Extending a lower bound as orbitals are added: H₆⁻ on a square lattice with spacing 1.55 Å

H₆⁻, on the sites (0,1), (1,1), (1,2), (2,1), (3,0), (3,1) of a square lattice with spacing 1.55 Å. We keep all 7 electrons, in 6 localized ROHF/6-31G orbitals of the doublet. Filled in the mean field: 1 = σ(H2–H4), 2 = σ(H5–H6), 3 = σ(H1–H2). Half filled: 4 = s(H3). Empty: 5 = σ*(H4–H6–H5), 6 = σ*(H1–H2–H4).

Let a_p and b_p remove an up and a down electron from orbital p, and E_pq = a_p†a_q + b_p†b_q. Then H = Σ h_pq E_pq + ½ Σ (pq|rs) (E_pq E_rs − δ_qr E_ps) is defined by these rounded integrals, with h_pq = h_qp and (pq|rs) = (qp|rs) = (rs|pq). Any others are set to zero. That can drop small repulsion integrals, apart from their mean field, which we add to h. With that and the rounding, this H is only a model of the active space. Energies are in millihartree.
h11 = −1834, h22 = −1563, h33 = −1602, h44 = −1511, h55 = −1406, h66 = −1496, h12 = −43, h13 = −107, h14 = 28, h15 = −76, h16 = −2, h23 = 78, h24 = 8, h25 = 41, h26 = −47, h34 = −42, h36 = 153, h45 = 19, h46 = −14, h56 = −34
(11|11) = 449, (11|22) = 257, (11|33) = 236, (11|44) = 259, (11|55) = 313, (11|66) = 364, (22|22) = 455, (22|33) = 138, (22|44) = 145, (22|55) = 439, (22|66) = 187, (33|33) = 455, (33|44) = 271, (33|55) = 149, (33|66) = 396, (44|44) = 556, (44|55) = 160, (44|66) = 283, (55|55) = 493, (55|66) = 211, (66|66) = 493
(12|12) = 23, (13|13) = 22, (14|14) = 25, (15|15) = 56, (16|16) = 88, (25|25) = 139, (26|26) = 15, (34|34) = 30, (36|36) = 110, (46|46) = 17, (56|56) = 18
(11|14) = −41, (11|15) = 64, (11|16) = 55, (11|23) = −19, (11|25) = −42, (11|26) = 14, (11|34) = 13, (11|36) = −77, (11|45) = −20, (11|56) = 49, (22|12) = 28, (22|13) = −17, (22|14) = −25, (22|15) = −51, (22|16) = 37, (22|24) = 24, (22|25) = 34, (22|26) = −42, (22|35) = 38, (22|36) = −34, (22|45) = 17, (33|12) = −22, (33|13) = 20, (33|15) = 26, (33|16) = −71, (33|26) = 38, (33|34) = −47, (33|35) = −38, (33|36) = 54, (33|46) = −12, (44|12) = −20, (44|13) = 32, (44|14) = 64, (44|15) = 25, (44|16) = −14, (44|23) = −16, (44|24) = −33, (44|25) = −14, (44|26) = 17, (44|34) = 63, (44|35) = −16, (44|36) = −13, (44|45) = −21, (44|46) = 48, (55|12) = 46, (55|13) = −24, (55|14) = −33, (55|15) = −53, (55|16) = 55, (55|24) = 16, (55|25) = −40, (55|26) = −34, (55|35) = 37, (55|36) = −37, (55|46) = −14, (66|12) = −29, (66|13) = 41, (66|14) = −17, (66|15) = 54, (66|16) = −64, (66|23) = −19, (66|25) = −14, (66|26) = 45, (66|34) = −26, (66|35) = −25, (66|36) = −58, (66|45) = −12, (66|56) = 17
(12|13) = −12, (12|15) = −22, (12|16) = 16, (12|25) = −37, (13|16) = −34, (13|36) = −29, (13|46) = 13, (14|16) = −16, (14|36) = 16, (15|16) = 17, (15|25) = 18, (15|35) = −15, (15|36) = −12, (15|45) = −12, (15|56) = 18, (16|26) = −20, (16|34) = 17, (16|46) = −16, (16|56) = 23, (23|25) = 21, (23|36) = 15, (24|25) = 15, (25|26) = −17, (25|56) = −25, (34|36) = −22, (34|46) = 12, (35|36) = −13, (36|46) = −21, (36|56) = −17

We have numbered the empty orbitals roughly in order of falling occupation, from a preliminary diagonalization of the whole active space. We begin with orbitals 1 to 5, dropping every term of H that has another, and then bring back orbital 6. H, E₀, the operators and the sums over orbitals always refer to the orbitals kept so far.

E₀ is the lowest energy of this finite-basis H for 7 electrons with total spin 1/2. ⟨H⟩ is linear in the moments γ_pq = ⟨E_pq⟩ and Γ(pq|rs) = ⟨E_pq E_rs⟩ − δ_qr γ_ps, the spin-free one- and two-electron reduced density matrices (RDMs). As H is real, we can take the state to be real, with γ_pq = γ_qp and Γ(pq|rs) = Γ(rs|pq) = Γ(qp|sr). Minimizing ⟨H⟩ over all values of the moments that meet a chosen set of necessary conditions is a semidefinite program, and gives a lower bound (the variational 2-RDM method, or bootstrap).

Our operators are the excitations E_pq, the triplet excitations M_pq = √6 b_p†a_q, the singlet pairs S_pq = b_q a_p + b_p a_q, the triplet pairs T_pq = √6 a_q a_p, the hole pairs S† and T†, and c_p = √2 a_p and c†. The square roots only clear fractions. Averaging a state over all directions of its spin leaves γ and Γ unchanged, so we always do so, for trial states too. Then γ and Γ determine the averages of our operators' products. Normal ordering gives
⟨E_pq†E_rs⟩ = δ_pr γ_qs + Γ(qp|rs)
⟨M_pq†M_rs⟩ = 3δ_pr γ_qs − Γ(qp|rs) − 2Γ(qs|rp)
⟨S_pq†S_rs⟩ = Γ(pr|qs) + Γ(ps|qr)
⟨T_pq†T_rs⟩ = Γ(pr|qs) − Γ(ps|qr)

The N-representability conditions that we impose are:
- Sum rules, two for the number of electrons and one for the total spin: Σ γ_pp = 7, Σ_r Γ(pq|rr) = 6γ_pq and Σ Γ(pq|qp) = −12.
- Box bounds: 0 ≤ γ_pp ≤ 2, 0 ≤ Γ(pp|qq) ≤ 4, and any other γ is within ±1 and Γ within ±2.
- ⟨A†A⟩ ≥ 0 for each single operator A above.
- The square O†O has ⟨O†O⟩ ≥ 0 for every real combination O of the operators in a chosen basis, so that their moment matrix ⟨A†B⟩ is positive semidefinite. It has a block for each type of operator, and the constant 1 counts as type E. Complete blocks give the P (S, T), Q (S†, T†) and G (E, M) conditions.

This H is small enough to diagonalize, so we do that first. To make a trial state, we take the main kets of the exact lowest state, and optimize and round their amplitudes. This trial state, which we don't normalize, gives an upper bound. In its kets, pq creates the singlet pair a_p†b_q† + a_q†b_p†, pp creates a_p†b_p†, and a lone p creates a_p†.
ψ = 200|11 22 33 4⟩ − 48|11 33 55 4⟩ − 11|22 33 55 4⟩ − 8|11 25 33 4⟩ + 7|11 33 44 5⟩ − 4|11 22 35 4⟩ − 4|13 22 55 4⟩ + 3|11 23 55 4⟩ + 3|15 22 33 4⟩ − 3|22 33 55 1⟩ + 2|11 33 55 2⟩ + 2|12 33 55 4⟩ + |12 33 44 5⟩
Its energy is U ≈ −6458.612, and its correlation energy, counted from its first ket, is 38. The orbitals hold 1.99, 1.89, 2.00, 1.00 and 0.12 electrons. By the gap we mean U minus the lower bound, and by a gain or loss a rise or fall of the lower bound. We also solve with complete blocks beforehand, and use that bound and E₀ to judge our progress and decide when to stop.

We start with these operators in the basis:
Complete blocks: S, S†, T, T†
The bound is then −6465.66.

At each step we look for single operators or small groups that would rule out the current minimizer, and shortlist them, mainly by cheap estimates that use ψ. We try each candidate by solving again, and keep the one that raises the bound most per operator. Those that we show or work through are picked afterwards: the winner, and a sample that favours large gains and violations. Choices are made before rounding, and ties or very near ties are broken arbitrarily. Gains, losses and computed bounds follow from the rounded gaps, so a very small gain or loss shows as zero. Moments, matrix entries, weights and other diagnostics are each rounded from unrounded values, so they can disagree in the last digits, or show as zero when small. Numbers are computed in floating point unless they are called proved. Proved bounds are rounded outwards, and the windows between them come from the printed numbers, as do percentages. By the minimizer we mean the optimal moments, taken near their analytic centre if they aren't unique.

The dual solution is a certificate: it writes ⟨H⟩ as the bound plus nonnegative terms, such as weighted squares. A term's slack is its value in ψ, so the slacks add up to the gap and show where the bound, or ψ, falls short. In a tight certificate, an operator's square can therefore have a large weight only if the operator nearly annihilates ψ. A certificate's split into squares isn't unique, so squares that we quote in different places can come from different splits. In tables, O combines the new operators, and perhaps some already in the basis, so that its square has a negative average at the minimizer.

Step 1. The gap is 7.05. We try 22 candidates, and show 9.
Terms with most slack, taking at most one from each block: the square of S55 − 0.52 S15 + 0.35 S35 + 0.25 S22 + … with weight 65 has 3.2; the square of S15† − 0.63 S22† − 0.53 S11† + 0.37 S13† + … with weight 33 has 1.6; the square of T14† − 0.22 T15† + 0.14 T13† − 0.13 T12† + … with weight 48 has 0.7.
The off-diagonal moments that lower the minimizer's energy most, relative to ψ, are Γ(11|15) = −0.02 (0.03 in ψ; coefficient 128 in ⟨H⟩, counting every term with this moment), Γ(15|55) = 0.05 (0.00 in ψ; coefficient −106 in ⟨H⟩), Γ(15|44) = −0.06 (0.03 in ψ; coefficient 50 in ⟨H⟩) and Γ(15|15) = −0.18 (−0.10 in ψ; coefficient 56 in ⟨H⟩).
add | O | ⟨O†O⟩ | in ψ | gain
E11, E15, E44 | E15 + 0.9 E44 − 0.4 E11 | −0.035 | 0.026 | 0.44
E11, E35, E44 | E35 − 0.7 E44 + 0.34 E11 | −0.031 | 0.0064 | 0.50
E15, E22, E44 | E15 + 0.7 E44 − 0.33 E22 | −0.021 | 0.041 | 0.27
E15, E35, E45 | E15 − 0.8 E45 + 0.7 E35 | −0.052 | 0.045 | 0.14
E15, E45 | E15 − 0.7 E45 | −0.021 | 0.039 | 0.04
E22, E35, E44 | E35 − 0.5 E44 + 0.26 E22 | −0.019 | 0.016 | 0.36
M12, M21, M32 | M12 − 0.9 M32 + 0.4 M21 | −0.019 | 0.015 | 0.04
M15, M45, M55 | M15 + M55 + 0.4 M45 | −0.33 | 0.054 | 1.48
M15, M55 | M15 + 0.9 M55 | −0.19 | 0.042 | 0.65
We keep M15, M45 and M55.

Step 2. The gap is 5.57. We try 28 candidates, and show 9.
Slack in each block or other part of the certificate, leaving out any that rounds to zero: single operators 0.1, M 0.5, S 2.7, S† 1.7, T† 0.6.
add | O | ⟨O†O⟩ | in ψ | gain
E35, E45 | E45 − 0.9 E35 | −0.058 | 0.062 | 0.11
M22, M34 | M34 + 0.6 M22 + 0.4 M55 | −0.067 | 0.0047 | 0.16
M35 | M35 − 0.5 M55 | −0.033 | 0.013 | 0.14
M35, M51 | M35 − 0.5 M55 + 0.03 M51 | −0.039 | 0.0084 | 0.69
M42 | M15 + 0.6 M55 + 0.3 M45 + 0.1 M42 | −0.016 | 0.058 | 0.14
M51 | M15 + 0.5 M55 + 0.2 M45 − 0.1 M51 | −0.035 | 0.019 | 0.56
M52 | M15 + 0.7 M55 + 0.3 M45 + 0.03 M52 | −0.0036 | 0.039 | 0.04
M53 | M15 + 0.6 M55 + 0.3 M45 + 0.03 M53 | −0.0039 | 0.033 | 0.05
M54 | M15 + 0.7 M55 + 0.3 M45 + 0.04 M54 | −0.0045 | 0.041 | 0.05
We keep M51, which moves an electron from σ(H2–H4) to σ*(H4–H6–H5) and flips its spin. To see why M15 and M51 go together, note that M15|22 33 55 4⟩ = −M51|11 22 33 4⟩. These kets have amplitudes −11 and 200 in ψ, so they cancel in M15 − 0.055 M51. Its square averages to 0.0036 in ψ, against 0.021 for M15 alone. The new certificate has M51 in the square of M15 + 0.46 M55 + 0.25 M45 − 0.07 M51, with weight 20, and its cross terms with M51 supply 8.6 of the coefficient 56 of Γ(15|15) in ⟨H⟩.

Steps 3 to 7, showing only what we keep:
step | gap | add | O | ⟨O†O⟩ | in ψ | gain
3 | 5.01 | E22, E35, E44, E55 | E35 − E44 + 0.6 E55 + 0.5 E22 | −0.15 | 0.015 | 1.45
4 | 3.56 | M25 | M15 + 0.5 M55 + 0.2 M25 − 0.08 M51 | −0.012 | 0.015 | 0.36
5 | 3.20 | E24 | E44 − 0.6 E55 − 0.5 E22 − 0.3 E24 | −0.0062 | 0.015 | 0.28
6 | 2.918 | M53 | M15 + 0.5 M55 + 0.2 M45 − 0.07 M51 + 0.05 M53 | −0.0074 | 0.0077 | 0.293
7 | 2.625 | E15, E45, E51 | E35 − 0.8 E45 + 0.4 E15 + 0.02 E51 | −0.028 | 0.041 | 0.544

With 14 operators added, the gap is 2.081. We stop here to keep the program small. We try removing each operator in turn, and drop 15 that add little. We keep these, with a gap of 2.187:
Complete blocks: S†, T†
Block E: E15, E22, E24, E35, E44, E45, E51, E55
Block M: M15, M25, M45, M51, M53, M55
Block S: all but S15, S24, S33, S34 and S44

The sum-of-squares certificate for the conditions that we chose, rounded to rational numbers and verified in exact arithmetic, proves E₀ ≥ −6460.800.

With the trial state, we have proved −6460.800 ≤ E₀ ≤ −6458.612, a window of 2.188, or 5.8% of ψ's correlation energy. Our earlier diagonalization gave E₀ ≈ −6458.749, so the lower bound is off by 2.051 and the upper by 0.137.

Now bring back orbital 6, σ*(H1–H2–H4). That can lower E₀, so the last lower bound need not hold.

As before, we first diagonalize H, solve with complete blocks, and make a trial state:
ψ = 50|11 22 33 4⟩ − 12|11 33 55 4⟩ − 7|11 22 66 4⟩ − 5|22 33 66 4⟩ − 3|22 33 55 4⟩ − 2|11 22 44 6⟩ + 2|11 22 46 3⟩ − 2|11 22 66 3⟩ − 2|11 25 33 4⟩ + 2|11 33 44 5⟩ + 2|11 33 56 4⟩ − 2|13 22 44 6⟩ + |11 22 33 6⟩ − |11 22 44 3⟩ + |11 22 56 4⟩ + |11 23 55 4⟩ + |11 55 66 4⟩ − |12 33 66 4⟩ − |13 22 55 4⟩ + |14 22 33 6⟩ + |15 22 36 4⟩ − |22 33 44 6⟩ − |22 33 56 4⟩ − |22 33 66 1⟩ + |33 55 66 4⟩
Its energy is U ≈ −6489.110, and its correlation energy, counted from its first ket, is 68. The orbitals hold 1.97, 1.88, 1.95, 1.00, 0.12 and 0.07 electrons, each rounded separately.

With the basis that we have, the bound is −13996.

No operator in the basis acts on the new orbital yet. So for as long as box bounds account for over 30% of the gap, we try whole classes of operators that do, and keep the class that gains most per operator if it closes at least a fifth of the gap. The gap is 7507.
Off the diagonal, the energy is lowered most by Γ(11|36) = 2 (−0.06 in ψ; coefficient −154 in ⟨H⟩), Γ(16|33) = 2 (−0.03 in ψ; coefficient −142 in ⟨H⟩) and Γ(16|66) = 2 (0.00 in ψ; coefficient −128 in ⟨H⟩).
add | gain
E16, E26, E36, E46, E56 | 1524
E16, E26, E36, E46, E56, E61, E62, E63, E64, E65, E66 | 3413
E61, E62, E63, E64, E65 | 1378
M16, M26, M36, M46, M56 | 1180
M16, M26, M36, M46, M56, M61, M62, M63, M64, M65, M66 | 2848
M61, M62, M63, M64, M65 | 1082
S16, S26, S36, S46, S56, S66 | 3567
S16†, S26†, S36†, S46†, S56†, S66† | 5632
T16, T26, T36, T46, T56 | 0
T16†, T26†, T36†, T46†, T56† | 299
We keep S16†, S26†, S36†, S46†, S56† and S66†.

The gap is 1875.
Terms with most slack: 93(2 − Γ(16|33)) has 190; 71(2 − Γ(16|63)) has 142; the square of S66† − 0.8 S16† + 0.41 S11† + 0.39 S33† + … with weight 44 has 134.
Off the diagonal, the energy is lowered most by Γ(11|36) = 2 (−0.06 in ψ; coefficient −154 in ⟨H⟩), Γ(16|33) = 2 (−0.03 in ψ; coefficient −142 in ⟨H⟩), Γ(16|55) = −2 (0.00 in ψ; coefficient 110 in ⟨H⟩) and Γ(11|56) = −2 (−0.04 in ψ; coefficient 98 in ⟨H⟩).
add | gain
E16, E26, E36, E46, E56 | 899
E16, E26, E36, E46, E56, E61, E62, E63, E64, E65, E66 | 1166
E61, E62, E63, E64, E65 | 729
M16, M26, M36, M46, M56 | 300
M16, M26, M36, M46, M56, M61, M62, M63, M64, M65, M66 | 513
M61, M62, M63, M64, M65 | 203
S16, S26, S36, S46, S56, S66 | 192
T16, T26, T36, T46, T56 | 206
T16†, T26†, T36†, T46†, T56† | 1300
We keep T16†, T26†, T36†, T46† and T56†.

Steps 1 to 4, showing only what we keep:
step | gap | add | O | ⟨O†O⟩ | in ψ | gain
1 | 575 | E16 | E16 + 0.7 E55 − 0.6 E15 | −1.7 | 0.14 | 73
2 | 502 | E66 | E66 + 0.7 E15 − 0.7 E16 | −1.6 | 0.14 | 80
3 | 422 | E46 | E46 − 0.7 E55 + 0.5 E44 | −1.4 | 0.32 | 49
4 | 373 | E26 | E26 − 0.7 E55 + 0.6 E66 | −1.3 | 0.17 | 42

Step 5. The gap is 331. We try 30 candidates, and show 7.
Slack by part: single operators 3, E 24, M 1, S 2, S† 223, T† 78.
Terms with most slack: the square of S56† − 0.81 S55† + 0.66 S15† − 0.57 S66† + … with weight 20 has 88; the square of T46† − T45† − 0.82 T34† + 0.27 T16† + … with weight 8.6 has 50.
Off the diagonal, the energy is lowered most by Γ(11|56) = −1.30 (−0.04 in ψ; coefficient 98 in ⟨H⟩), Γ(25|52) = −0.37 (−0.01 in ψ; coefficient 139 in ⟨H⟩) and γ13 = 0.21 (0.01 in ψ; coefficient −214 in ⟨H⟩).
add | O | ⟨O†O⟩ | in ψ | gain
E33 | E16 − E33 + 0.7 E22 + 0.7 E55 − 0.7 E66 | −1.6 | 0.45 | 29
E36 | E36 − 0.7 E15 − 0.5 E51 | −0.75 | 0.39 | 26
E36, E65 | E65 − 0.8 E36 + 0.7 E66 | −2.2 | 0.19 | 49
M46 | M46 + 0.8 M45 | −1.9 | 0.19 | 18
M56 | M56 + 0.8 M55 | −2.2 | 0.21 | 15
S66 | S66 − 0.9 S35 | −1.8 | 0.22 | 25
T15, T16 | T15 + T16 | −2.9 | 0.36 | 23
We keep E33, which counts the electrons in σ(H1–H2). Note that E22|11 22 33 4⟩ = E33|11 22 33 4⟩. So this ket of ψ is annihilated by E22 − E33. Its square averages to 0.32 in ψ, against 3.8 for E22 alone. The new certificate has E33 in the square of E16 + 0.72 E55 − 0.59 E66 + 0.46 E22 − 0.45 E33 + …, with weight 57, and its cross terms with E33 supply −51 of the coefficient −142 of Γ(16|33) in ⟨H⟩.

Step 6. The gap is 302. We try 30 candidates, and show 8.
(a) The minimizer has γ56 = −0.67 (−0.02 in ψ; coefficient −68 in ⟨H⟩), γ55 = 0.46, γ66 = 0.20, Γ(55|55) = 0.12, Γ(55|56) = 0.17, Γ(55|66) = 0.24 and Γ(56|65) = −0.20. For O = M56 + 0.9 M55,
⟨O†O⟩ = [3γ66 − 2Γ(55|66) − Γ(56|65)] + 0.81[3γ55 − 3Γ(55|55)] + 1.8[3γ56 − 3Γ(55|56)] = 0.32 + 0.83 − 4.54 = −3.39, against 0.22 in ψ.
Adding M56 gains 31.
(b) The minimizer has Γ(22|56) = −1.21 (0.00 in ψ; coefficient 0 in ⟨H⟩), Γ(25|65) = 0.33 (0.00 in ψ; coefficient −50 in ⟨H⟩), Γ(22|55) = 0.78, Γ(22|66) = 0.34, Γ(25|52) = −0.42, Γ(25|55) = 0.11, Γ(25|62) = 0.59 and Γ(26|62) = −0.09. For O = S26 − 0.8 S55 + 0.7 S25,
⟨O†O⟩ = [Γ(22|66) + Γ(26|62)] + 1.28Γ(55|55) + 0.49[Γ(22|55) + Γ(25|52)] − 3.2Γ(25|65) + 1.4[Γ(22|56) + Γ(25|62)] − 2.24Γ(25|55) = 0.25 + 0.15 + 0.18 − 1.06 − 0.87 − 0.25 = −1.60, against 0.18 in ψ.
Adding S26 gains 25.
(c) The minimizer has Γ(56|66) = −0.45 (0.00 in ψ; coefficient 34 in ⟨H⟩) and Γ(66|66) = 0.14. For O = E65 + E66,
⟨O†O⟩ = [γ55 + Γ(56|65)] + [γ66 + Γ(66|66)] + 2[γ56 + Γ(56|66)] = 0.26 + 0.34 − 2.24 = −1.64, against 0.22 in ψ.
Adding E65 gains 34.
Gains from other candidates: E31 → 7; E36, E56 and E65 → 78; E56 → 33; M46 → 28; S46 → 3.
We keep E65, which moves an electron from σ*(H4–H6–H5) to σ*(H1–H2–H4).

Step 7. The gap is 268.3. We try 29 candidates, and show 8.
add | O | ⟨O†O⟩ | in ψ | gain
E11 | E16 + 0.7 E11 − 0.5 E33 + 0.5 E65 | −0.36 | 0.23 | 12.6
E11, E36, E56 | E56 − 0.9 E36 + 0.7 E65 + 0.4 E11 | −2.7 | 0.80 | 67.2
E36, E56, E63 | E36 − 0.9 E56 − 0.7 E65 + 0.6 E63 | −3.3 | 0.57 | 55.2
E56 | E56 + 0.8 E16 + 0.6 E55 | −1.1 | 0.14 | 24.0
E61 | E16 + 0.8 E65 + 0.6 E61 + 0.3 E22 | −0.44 | 0.87 | 23.4
M56 | M56 + 0.9 M25 | −1.6 | 0.46 | 16.1
M66 | M66 + 0.6 M45 + 0.4 M53 | −1.6 | 1.0 | 6.8
S66 | S66 − 0.6 S35 + 0.6 S55 | −1.1 | 0.27 | 23.0
We keep E56, which moves an electron from σ*(H1–H2–H4) to σ*(H4–H6–H5). The new certificate has E56 in the square of E16 + 0.98 E55 + 0.96 E56 − 0.72 E66 + …, with weight 15, and its cross terms with E56 supply 30 of the coefficient 46 of Γ(16|65) in ⟨H⟩.

Step 8. The gap is 244.3. We try 32 candidates, and show 10.
Slack by part: single operators 1, E 42, M 1, S 2, S† 160, T† 38.
Off the diagonal, the energy is lowered most by Γ(11|56) = −1.06 (−0.04 in ψ; coefficient 98 in ⟨H⟩), Γ(25|52) = −0.62 (−0.01 in ψ; coefficient 139 in ⟨H⟩) and γ13 = 0.19 (0.01 in ψ; coefficient −214 in ⟨H⟩).
add | O | ⟨O†O⟩ | in ψ | gain
E36 | E36 − 0.5 E66 − 0.4 E51 − 0.4 E65 | −0.75 | 0.32 | 20.6
E36, E63 | E36 − 0.6 E15 + 0.5 E63 − 0.4 E51 | −1.0 | 0.44 | 31.2
E61 | E26 − 0.9 E16 − 0.7 E55 − 0.6 E61 + 0.6 E66 | −0.56 | 0.64 | 27.7
E62 | E16 + 0.7 E55 + 0.6 E56 − 0.5 E66 − 0.4 E62 | −0.25 | 0.43 | 11.3
E63 | E15 + E16 − 0.8 E63 + 0.4 E65 | −0.57 | 1.2 | 12.1
M46 | M46 + 0.7 M45 | −1.3 | 0.16 | 15.3
M56 | M56 + 0.7 M55 | −1.1 | 0.21 | 15.1
S36 | S36 − 0.6 S55 | −0.21 | 0.12 | 8.7
S56 | S56 − 0.6 S25 − 0.5 S45 + 0.4 S35 | −0.41 | 0.067 | 10.3
S66 | S66 + 0.4 S11 − 0.4 S12 − 0.4 S13 | −0.91 | 1.0 | 20.3
We keep E61, which moves an electron from σ(H2–H4) to σ*(H1–H2–H4).

Step 9. The gap is 216.6. We try 31 candidates, and show 14.
Terms with most slack: the square of S22† + 0.99 S55† + 0.9 S33† + 0.84 S66† + … with weight 10 has 44; the square of E55 − 0.78 E66 − 0.53 E15 − 0.45 E65 + … with weight 48 has 28; the square of T34† − 0.78 T16† − 0.55 T36† + 0.4 T14† + … with weight 21 has 13.
(a) The minimizer has Γ(11|56) = −1.06 (−0.04 in ψ; coefficient 98 in ⟨H⟩), Γ(15|61) = 0.42 (0.02 in ψ; coefficient 34 in ⟨H⟩), Γ(11|55) = 0.83, Γ(11|66) = 0.15, Γ(15|51) = −0.43 and Γ(16|61) = −0.04. For O = T16 + 0.7 T15,
⟨O†O⟩ = [Γ(11|66) − Γ(16|61)] + 0.49[Γ(11|55) − Γ(15|51)] + 1.4[Γ(11|56) − Γ(15|61)] = 0.19 + 0.62 − 2.07 = −1.26, against 0.23 in ψ.
Adding T15 and T16 gains 11.9.
(b) The minimizer has Γ(36|66) = 0.29 (0.01 in ψ; coefficient −116 in ⟨H⟩), Γ(36|56) = 0.33 (0.00 in ψ; coefficient −34 in ⟨H⟩), γ56 = −0.42 (−0.02 in ψ; coefficient −68 in ⟨H⟩), γ55 = 0.68, γ66 = 0.27, Γ(36|63) = −0.25, Γ(56|65) = 0.19, Γ(56|66) = 0.07 and Γ(66|66) = 0.15. For O = E36 − 0.6 E66 − 0.5 E65,
⟨O†O⟩ = [γ66 + Γ(36|63)] + 0.36[γ66 + Γ(66|66)] + 0.25[γ55 + Γ(56|65)] − 1.2Γ(36|66) − Γ(36|56) + 0.6[γ56 + Γ(56|66)] = 0.02 + 0.15 + 0.22 − 0.35 − 0.33 − 0.21 = −0.50, against 0.11 in ψ.
Adding E36 gains 22.4.
Gains from other candidates: the constant → 21.0; E11 → 21.0; E11, E25 and E36 → 65.0; E11, E36 and E52 → 61.7; E31 → 7.1; E34 → 7.7; E43 → 4.4; M26 → 11.2; M46 → 12.3; M56 → 16.6; S26 → 10.0; S36 → 3.0.
We keep E36, which moves an electron from σ*(H1–H2–H4) to σ(H1–H2). Since E36 puts an electron into the nearly full σ(H1–H2), it nearly annihilates ψ, and its square averages to only 0.045 there. The new certificate has E36 in the square of E36 − 0.54 E16 − 0.42 E66 − 0.29 E65 + …, with weight 31, and its cross terms with E36 supply −18 of the coefficient −34 of Γ(36|56) in ⟨H⟩.

Step 10. The gap is 194.2. We try 29 candidates, and show 10.
add | O | ⟨O†O⟩ | in ψ | gain
1 | E44 − 0.8 E56 − 0.5 E65 − 1.6 | −0.21 | 0.43 | 30.5
E11 | E11 + E56 − 0.8 E44 + 0.7 E65 | −1.3 | 1.5 | 30.5
E23 | E23 + 0.7 E55 + 0.7 E56 − 0.7 E66 − 0.4 E65 | −0.30 | 0.29 | 8.6
E34 | E34 − 0.8 E56 − 0.6 E65 − 0.3 E33 | −0.59 | 0.44 | 15.1
M56 | M56 + 0.7 M55 | −1.5 | 0.21 | 20.5
M65, M66 | M66 + 0.7 M65 | −1.9 | 0.16 | 15.4
S26 | S26 − S55 + 0.7 S25 | −1.2 | 0.26 | 12.1
S33, S46, S66 | S66 − 0.6 S45 − 0.5 S46 − 0.4 S13 + 0.3 S33 | −0.71 | 0.46 | 20.1
S36 | S36 − 0.9 S45 + 0.7 S35 | −0.50 | 0.13 | 5.1
T15, T16 | T16 + 0.7 T15 | −1.4 | 0.23 | 15.8
We keep the constant.

Steps 11 to 17, showing only what we keep:
step | gap | add | O | ⟨O†O⟩ | in ψ | gain
11 | 163.7 | M56 | M56 + 0.7 M25 + 0.6 M55 | −2.8 | 0.32 | 14.2
12 | 149.5 | E14 | E14 − 0.6 E16 − 0.4 E55 + 0.4 E66 | −0.44 | 0.087 | 12.2
13 | 137.3 | E13 | E13 − E55 + 0.5 E65 + 0.4 E33 | −0.41 | 0.74 | 19.9
14 | 117.4 | E63 | E36 + 0.5 E14 − 0.5 E16 + 0.4 E63 − 0.3 E61 | −0.19 | 0.26 | 9.8
15 | 107.6 | S56 | S56 − 0.8 S25 | −0.39 | 0.031 | 8.3
16 | 99.3 | E34 | E34 − 0.6 E66 − 0.5 E65 + 0.2 E61 | −0.31 | 0.15 | 7.5
17 | 91.8 | E64 | E36 + 0.8 E14 − 0.6 E46 − 0.6 E64 + 0.4 E63 | −0.24 | 0.42 | 8.3

With 28 operators added, the gap is 83.5. We stop here to keep the program small. We try removing each operator in turn, and drop M15, M45, M51, M53, S11, S23 and S45, which add little. The gap is then 86.5.

The sum-of-squares certificate for the conditions that we chose, rounded to rational numbers and verified in exact arithmetic, proves E₀ ≥ −6575.7. These are some of its main squares:
weight | operator | slack
80 | S22† + 0.38 S12† + 0.35 S55† − 0.31 S15† + … | 5
67 | E55 − 0.74 E15 + 0.7 E22 − 1.35 + … | 13
65 | E16 − 0.73 E66 − 0.46 E33 + 1.08 + … | 9
60 | S33† − 0.36 S16† + 0.32 S66† + 0.29 S13† + … | 6
35 | S55 + 0.3 S35 + 0.24 S56 + 0.21 S22 + … | 3
Note that S22†|11 33 55 4⟩ = S55†|11 22 33 4⟩. These kets have amplitudes −12 and 50 in ψ, so they cancel in S22† + 0.24 S55†. Its square averages to 0.021 in ψ, against 0.23 for S22† alone.

With the trial state, we have proved −6575.7 ≤ E₀ ≤ −6489.1, a window of 86.6, or 1.3 times ψ's correlation energy. Our earlier diagonalization gave E₀ ≈ −6494.0, so the lower bound is off by 81.7 and the upper by 4.9.

Here is a summary, with the gaps that complete blocks would leave, alone and with the T1 and T2 conditions (⟨O†O + OO†⟩ ≥ 0 for every cubic O):
orbitals | operators kept | gap | with P, Q and G | with T1 and T2 too
5 | 49 | 2.187 | 0.999 | 0.155
6 | 70 | 86.5 | 31.3 | 8.07